Barta bounds for the even (0,2) level of charges 2 and 1 in a plane at R = 4

An electron in ℝ² has H = −½Δ − 2/r_A − 1/r_B in atomic units, with A and B fixed 4 apart. With ξ = (r_A+r_B)/4 and η = (r_B−r_A)/4, the even (0,2) state is f(ξ)g(η), where f has no node and g has 2 nodes. We enclose its energy E without any integral.

Bounds are rounded outwards (lower ones down, upper ones up). Gaps come from the printed bounds.

For E = −(1/8)p², 2r_Ar_B(H−E) acts on fg as the sum of
X = −(ξ²−1)∂² − ξ∂ + p²(ξ²−1) − 12ξ and Y = −(1−η²)∂² + η∂ + p²(1−η²) − 4η.
X's lowest eigenvalue α and Y's third β grow with p and cancel at this level, so α + β ≥ 0 at some p proves E ≥ −(1/8)p². Barta's inequality, applied between the nodes, keeps them within the ranges of Xf/f and Yg/g for trial functions with the right numbers of nodes. These ratios have poles unless Xf and Yg vanish at the nodes.

From below, take p = 3.17, t = (ξ−1)/(ξ+1) in [0,1), and f = (ξ+1)^(1.4) e^(−3.17ξ)h(t). Then Xf/f has the term (6.34×1.9 − 12)ξ ≥ 0.046, and the rest is −9.576 − 1.26t − [t(1−t)²h″ + (0.5 − 11.88t − 1.3t²)h′]/h. Put h = exp(∫v dt) with v = 0.1. That makes the rest
−9.626 − 0.082t + 0.15t² − 0.01t³,
whose turning and end values are −9.6260 at t = 0, −9.6374 at 0.28 and −9.5680 at 1. Adding the ξ term's 0.046, α ≥ −9.592.
Put g = (η+0.79)(η−0.91)exp(∫v dη) with v = ℓ + (η+0.79)(η−0.91)(−0.46 − 0.1η), where ℓ ≈ 0.7091 + 1.4831η has the least degree that makes Yg vanish at −0.79 and 0.91. Then Yg/g = 10.0489 − 4η − 10.0489η² − (1−η²)(2.6912 + 2.4523η + 1.3610η² − 1.6507η³ − 0.1213η⁴ + 0.0896η⁵ + 0.01η⁶) + η(1.0397 + 1.6102η − 0.448η² − 0.1η³) − (−2.4349 − 5.0082η − 6.4427η² + 1.816η³ + 0.4η⁴), the last bracket coming from differentiating the factor (η+0.79)(η−0.91). That is
9.7926 − 0.4044η − 0.6658η² + 1.8390η³ + 0.9823η⁴ − 1.7403η⁵ − 0.1313η⁶ + 0.0896η⁷ + 0.01η⁸,
whose turning and end values are 10.2039 at η = −1, 9.6247 at −0.70, 9.8345 at −0.19, 9.6487 at 0.41, 9.8245 at 0.89 and 9.7717 at 1. So β ≥ 9.624, α + β ≥ 0.032, and E ≥ −(1/8)(3.17)² ≥ −1.257. Here and below, coefficients are shown rounded, but each step and value uses the exact ones.

From above, take p = 3.12, and f = (ξ+1)^(1.423) e^(−3.12ξ)h(t). Then Xf/f has the term (6.24×1.923 − 12)ξ ≤ −0.00048, and the rest is −9.5910 − 1.3134t − [t(1−t)²h″ + (0.5 − 11.634t − 1.346t²)h′]/h. Put h = exp(∫v dt) with v = 0.101. That makes the rest
−9.6415 − 0.1486t + 0.1563t² − 0.0102t³,
whose turning and end values are −9.6415 at t = 0, −9.6780 at 0.50 and −9.6440 at 1. Adding the ξ term's −0.00048, α ≤ −9.642.
Put g = (η+0.761)(η−0.908)exp(∫v dη) with v = ℓ + (η+0.761)(η−0.908)(−0.485 + 0.015η), where ℓ ≈ 0.7402 + 1.3733η has the least degree that makes Yg vanish at −0.761 and 0.908. Then Yg/g = 9.7344 − 4η − 9.7344η² − (1−η²)(2.5906 + 2.1102η + 1.0543η² − 1.3653η³ + 0.2804η⁴ − 0.0146η⁵ + 0.0002η⁶) + η(1.0753 + 1.4343η − 0.4872η² + 0.015η³) − (−2.4369 − 5.3090η − 5.5759η² + 1.9444η³ − 0.06η⁴)
= 9.5806 + 0.2741η − 1.1879η² + 1.0439η³ + 0.8489η⁴ − 1.3507η⁵ + 0.2802η⁶ − 0.0146η⁷ + 0.0002η⁸,
whose turning and end values are 9.5693 at η = −1, 8.9063 at −0.74, 9.5989 at 0.15 and 9.4748 at 1. So β ≤ 9.599, α + β ≤ −0.043, and E ≤ −(1/8)(3.12)² ≤ −1.216.

At p = 3.17, α's floor −9.592 becomes −10.79 without the coefficient 0.1. At p = 3.17, β's floor 9.624 becomes 9.46 with the node −0.79 at −0.84, 8.95 with the node −0.79 at −0.74, 4.73 with the node 0.91 at 0.86, 0.21 with the node 0.91 at 0.96, 9.01 without the coefficient −0.46 and 9.46 without the coefficient −0.1. Without (ξ+1)^(1.4), Xf/f would fall like −8.83ξ and give no bound.

Tuning p, the nodes and the polynomials in the two exponents, of the listed degrees in t and η, gives these bounds on E. It starts from a fit to the finite-difference results below. The slack is how far the floors lie under α and β at the true p.
degrees | lower | upper | gap/(−E) | slack under α, β | time
0, 2 | −1.48 | −1.12 | 29% | 1, 0.6 | 0.1 s
0, 3 | −1.40 | −1.21 | 15% | 1, 0.08 | 0.1 s
1, 4 | −1.244 | −1.226 | 1.5% | 0.0005, 0.07 | 0.2 s
1, 5 | −1.2343 | −1.2311 | 0.26% | 0.0005, 0.01 | 0.2 s
2, 6 | −1.2332 | −1.2321 | 0.089% | 4×10⁻⁵, 0.003 | 0.2 s
3, 8 | −1.232747 | −1.232686 | 0.0049% | <10⁻⁶, 0.0002 | 0.2 s
4, 10 | −1.2327273 | −1.2327210 | 0.00051% | <10⁻⁶, 2×10⁻⁵ | 0.2 s

Finite differences, uncertified, give E ≈ −1.23272 and α = −β ≈ −9.619, with g vanishing at η ≈ −0.770 and 0.909.